A ±J spin glass on the kagome lattice, repeating every 12 sites

The infinite kagome lattice consists of the integer points (x, y) with x and y not both even, with metric R² = x² + xy + y². Spins σ = ±1 have H = −Σ J σσ′, with bonds on the pairs at R² = 1. The couplings have periods (4,0) and (0,4). A cell's sites are a (1,0), b (3,0), c (0,1), d (1,1), e (2,1), f (3,1), g (1,2), h (3,2), i (0,3), j (1,3), k (2,3), l (3,3). Two letters name a bond, which may cross into the next cell. Unless listed, J = 1.

Sample 1: J = −1 on be, bf, gi.
Sample 2: J = −1 on cd, ch, fh, il.
Sample 3: J = −1 on ad, aj, bl, ch, ef, hl, kl.
Sample 4: J = −1 on ad, ak, ef, gi.

Bound each sample's ground-state energy per cell, E₀, over all configurations of the infinite lattice.

Per cell, E = −S + 2W, where S is the sum of the strengths |J|, and W is that sum over the broken (positive) terms. A loop with a negative product of J is frustrated: it must break a bond. If such loops are weighted so that those through each term add to at most its strength, their total weight is at most W. Those tried here repeat no letter, and loops must close in the infinite lattice.

Sample 1 has S = 24. Its shortest candidate has 3 terms (gij), and the best weights give W ≥ 1. Breaking gi in every cell would pay for it, but gives acfbij no break. Allowing up to 6 terms (4 candidates) gives 3.
The certificate puts weight 1 on acfbij, adeblk, cdgilh. So E₀ ≥ −24 + 2·3 = −18.
Setting σ = +1 on the whole cell breaks be, bf, gi, so W = 3 and E₀ = −18. The shortest loops proved 33% of W. A ground state can break terms with spare strength only at zero density, and here these are ef, eg, fh, gj, hk, jk.

Sample 2 has S = 24. Its shortest candidates have 3 terms (acd, bil), and the best weights give W ≥ 2. Breaking ac, bi in every cell would pay for these, but gives cdgilh no break. Allowing up to 6, 7, 8, 9 terms (4, 18, 56, 108 candidates) gives 3, 16/5, 7/2, 4.
The certificate puts weight 1 on acd, bil, ajigdefhk, begjklhcf. So E₀ ≥ −24 + 2·4 = −16.
Setting σ = +1 on the whole cell breaks cd, ch, fh, il, so W = 4 and E₀ = −16. The shortest loops proved 50% of W.

Sample 3 has S = 24. Its shortest candidates have 3 terms (acd, ajk, bef, bil, cfh), and the best weights give W ≥ 5.
The certificate puts weight 1 on acd, ajk, bef, bil, cfh. So E₀ ≥ −24 + 2·5 = −14.
Setting σ = +1 only on a, h, k breaks ac, bl, ef, fh, jk, so W = 5 and E₀ = −14. Strength is spare on de, dg, eg, gi, gj, hk, hl, ij, kl.

Sample 4 has S = 24. Its shortest candidates have 3 terms (acd, ajk, bef, gij), and the best weights give W ≥ 4.
The certificate puts weight 1 on acd, ajk, bef, gij. So E₀ ≥ −24 + 2·4 = −16.
Setting σ = +1 on the whole cell breaks ad, ak, ef, gi, so W = 4 and E₀ = −16. Strength is spare on bi, bl, cf, ch, de, dg, eg, fh, hk, hl, il, kl.

All this took 0.1 s.